Ground-state bootstrap of an anharmonic well in a magnetic field

A spinless particle of unit mass and charge moves in ℝ², with ħ = 1, in a uniform field B = 1 across the plane. H = ½(p − A)² + V, with A = ½B(−y, x) and
  V = 0.5(x² + y²) − 0.25(x² + y²)² + 3x²y² + 0.25(x² + y²)³.
Bound the ground energy E₀ on both sides.

Bounds, including those on V and trial energies, are rounded outwards (lower ones down, upper ones up). Widths and growth factors come from the printed numbers, and keep two significant digits.

Expanded,
  H = 0.5p_x² + 0.5p_y² − 0.5xp_y + 0.5yp_x + 0.25x⁶ + 0.75x⁴y² + 0.75x²y⁴ + 0.25y⁶ − 0.25x⁴ + 2.5x²y² − 0.25y⁴ + 0.625x² + 0.625y².
Means are averaged over the symmetries (x, y) → (−x, −y); y → −y with complex conjugation; (x, y) → (y, −x). The equations of motion are
  i[H, x] = p_x + 0.5y
  i[H, y] = p_y − 0.5x
  i[H, p_x] = 0.5p_y − 1.5x⁵ − 3x³y² − 1.5xy⁴ + x³ − 5xy² − 1.25x
  i[H, p_y] = −0.5p_x − 1.5x⁴y − 3x²y³ − 1.5y⁵ − 5x²y + y³ − 1.25y
and stationarity gives
  O = xp_x: ⟨p_x²⟩ + 0.5⟨xp_y⟩ + 0.5⟨yp_x⟩ − 1.5⟨x⁶⟩ − 3⟨x⁴y²⟩ − 1.5⟨x²y⁴⟩ + ⟨x⁴⟩ − 5⟨x²y²⟩ − 1.25⟨x²⟩ = 0
  O = yp_y: ⟨p_y²⟩ − 0.5⟨xp_y⟩ − 0.5⟨yp_x⟩ − 1.5⟨x⁴y²⟩ − 3⟨x²y⁴⟩ − 1.5⟨y⁶⟩ − 5⟨x²y²⟩ + ⟨y⁴⟩ − 1.25⟨y²⟩ = 0
No operator lowers the ground energy, so ⟨O†[H, O]⟩ ≥ 0:
  O = x − iy: −⟨xp_y⟩ + ⟨yp_x⟩ + 0.5⟨x²⟩ + 0.5⟨y²⟩ + 1 ≥ 0
  O = p_x + ip_y: −0.5⟨p_x²⟩ − 0.5⟨p_y²⟩ + 1.5⟨x⁵p_y⟩ − 1.5⟨x⁴yp_x⟩ + 3⟨x³y²p_y⟩ − 3⟨x²y³p_x⟩ + 1.5⟨xy⁴p_y⟩ − 1.5⟨y⁵p_x⟩ − ⟨x³p_y⟩ − 5⟨x²yp_x⟩ + 5⟨xy²p_y⟩ + ⟨y³p_x⟩ + 1.25⟨xp_y⟩ − 1.25⟨yp_x⟩ + 4.5⟨x⁴⟩ + 9⟨x²y²⟩ + 4.5⟨y⁴⟩ + ⟨x²⟩ + ⟨y²⟩ + 1.25 ≥ 0
  O = p_x − ip_y: 0.5⟨p_x²⟩ + 0.5⟨p_y²⟩ − 1.5⟨x⁵p_y⟩ + 1.5⟨x⁴yp_x⟩ − 3⟨x³y²p_y⟩ + 3⟨x²y³p_x⟩ − 1.5⟨xy⁴p_y⟩ + 1.5⟨y⁵p_x⟩ + ⟨x³p_y⟩ + 5⟨x²yp_x⟩ − 5⟨xy²p_y⟩ − ⟨y³p_x⟩ − 1.25⟨xp_y⟩ + 1.25⟨yp_x⟩ + 4.5⟨x⁴⟩ + 9⟨x²y²⟩ + 4.5⟨y⁴⟩ + ⟨x²⟩ + ⟨y²⟩ + 1.25 ≥ 0
  O = p_x − ix: −⟨p_x²⟩ + 0.5⟨xp_y⟩ − 0.5⟨yp_x⟩ − 1.5⟨x⁶⟩ − 3⟨x⁴y²⟩ − 1.5⟨x²y⁴⟩ + 4.75⟨x⁴⟩ − 0.5⟨x²y²⟩ + 0.75⟨y⁴⟩ − 2.75⟨x²⟩ + 2.5⟨y²⟩ + 1.125 ≥ 0
  O = p_y − iy: −⟨p_y²⟩ + 0.5⟨xp_y⟩ − 0.5⟨yp_x⟩ − 1.5⟨x⁴y²⟩ − 3⟨x²y⁴⟩ − 1.5⟨y⁶⟩ + 0.75⟨x⁴⟩ − 0.5⟨x²y²⟩ + 4.75⟨y⁴⟩ + 2.5⟨x²⟩ − 2.75⟨y²⟩ + 1.125 ≥ 0
Products of x and p are Weyl-ordered.

The lowest Landau level and V ≥ −0.001, which a sum of squares proves, give E₀ ≥ 0.499. With mixed moments, H equals 1.4716 + v†Gv, where the positive pivots of G's Gaussian elimination show that it is a sum of squares:
  v = (p_y, ip_x, iy³, xy², ix²y, x³, iy, x), G = [0.5, −0.1355, −0.0644, 0, −0.4705, 0, −0.7358, −0.25; −0.1355, 0.5, 0, 0.4705, 0, 0.0644, 0.25, 0.7358; −0.0644, 0, 0.25, −0.0177, 0.1197, −0.00245, −0.125, 0.0071; 0, 0.4705, −0.0177, 0.5106, −0.1295, 0.1197, 0.0514, 0.625; −0.4705, 0, 0.1197, −0.1295, 0.5106, −0.0177, 0.625, 0.0514; 0, 0.0644, −0.00245, 0.1197, −0.0177, 0.25, 0.0071, −0.125; −0.7358, 0.25, −0.125, 0.0514, 0.625, 0.0071, 1.2887, 0.4409; −0.25, 0.7358, 0.0071, 0.625, 0.0514, −0.125, 0.4409, 1.2887], pivots ≈ 0.50, 0.46, 0.24, 0.033, 0.021, 0.15, 0.0025, 0.0025
So E₀ ≥ 1.4716.

By themselves, squares O†O with O above weight 3 add nothing, since their leading terms can't cancel. They count in the rows that impose both ⟨O†O⟩ ≥ 0 and ⟨O†[H, O]⟩ ≥ 0. The weights are 1 for x and y and 3 for each momentum. The table has the least and greatest ⟨H⟩ that the constraints allow, for all O up to a weight, from exactly checked semidefinite duals. The width between them is relative to E₀ − min V ≈ 1.52.

constraints | free moments | lower | upper | width | seconds
squares only | 9 | 1.474 | none | — | 0.02
both, weight 3 | 11 | 1.474 | 2.12 | 0.43 | 0.05
both, weight 4 | 18 | 1.509 | 1.554 | 0.030 | 0.1
both, weight 5 | 28 | 1.52333 | 1.5257 | 0.0016 | 0.2
both, weight 6 | 37 | 1.523793 | 1.523888 | 6.3×10⁻⁵ | 0.6
both, weight 7 | 52 | 1.52382204 | 1.52382223 | 1.3×10⁻⁷ | 1

A trial state with 46 oscillator states a mode gives E₀ ≤ 1.52382209. With constraints left out at weight 5, each bound's distance from the opposite end of the best interval, [1.52382204, 1.52382209], grows by the factor in brackets:

restriction | lower | upper
momenta appear in no product | 1.5168 (×14) | 1.93 (×220)
no O above weight 3 mixes variables | 1.5185 (×11) | 1.76 (×130)
⟨O†[H, O]⟩ ≥ 0 only to weight 4, stationarity kept | 1.52333 (×1.0) | 1.536 (×6.5)
⟨O†O⟩ only to weight 4 | 1.509 (×30) | 1.551 (×14)

With ⟨H⟩ at most the trial state's energy, the constraints bound other means, beside uncertified values.

mean of | certified at weight 5 | an optimum with squares only
L = xp_y − yp_x | [0.00154, 0.00240] | 0.0090
x² + y² | [0.5330, 0.5349] | 0.56
(x² + y²)² | [0.5229, 0.5261] | 0.60

The trial states (x + iy)ᵐ exp(−(x² + y²)/4v) have energies
  m = 0: 0.25/v + 1.25v + v² + 12v³ ≤ 1.563 at v = 0.25
  m = 1: 0.5/v − 0.5 + 2.5v + 3v² + 48v³ ≤ 2.980 at v = 0.22
At B = 0, weight 5 and a trial state put the ground energy in [1.45621, 1.45679], so the diamagnetic shift is in [0.067032, 0.067613]. In other fields, at weight 5:

B | E₀ | ⟨xp_y − yp_x⟩
0.5 | [1.4731, 1.4756] | [0.0004, 0.0019]
1.5 | [1.6049, 1.6071] | [0.0022, 0.0042]
2 | [1.7150, 1.7171] | [0.0029, 0.0052]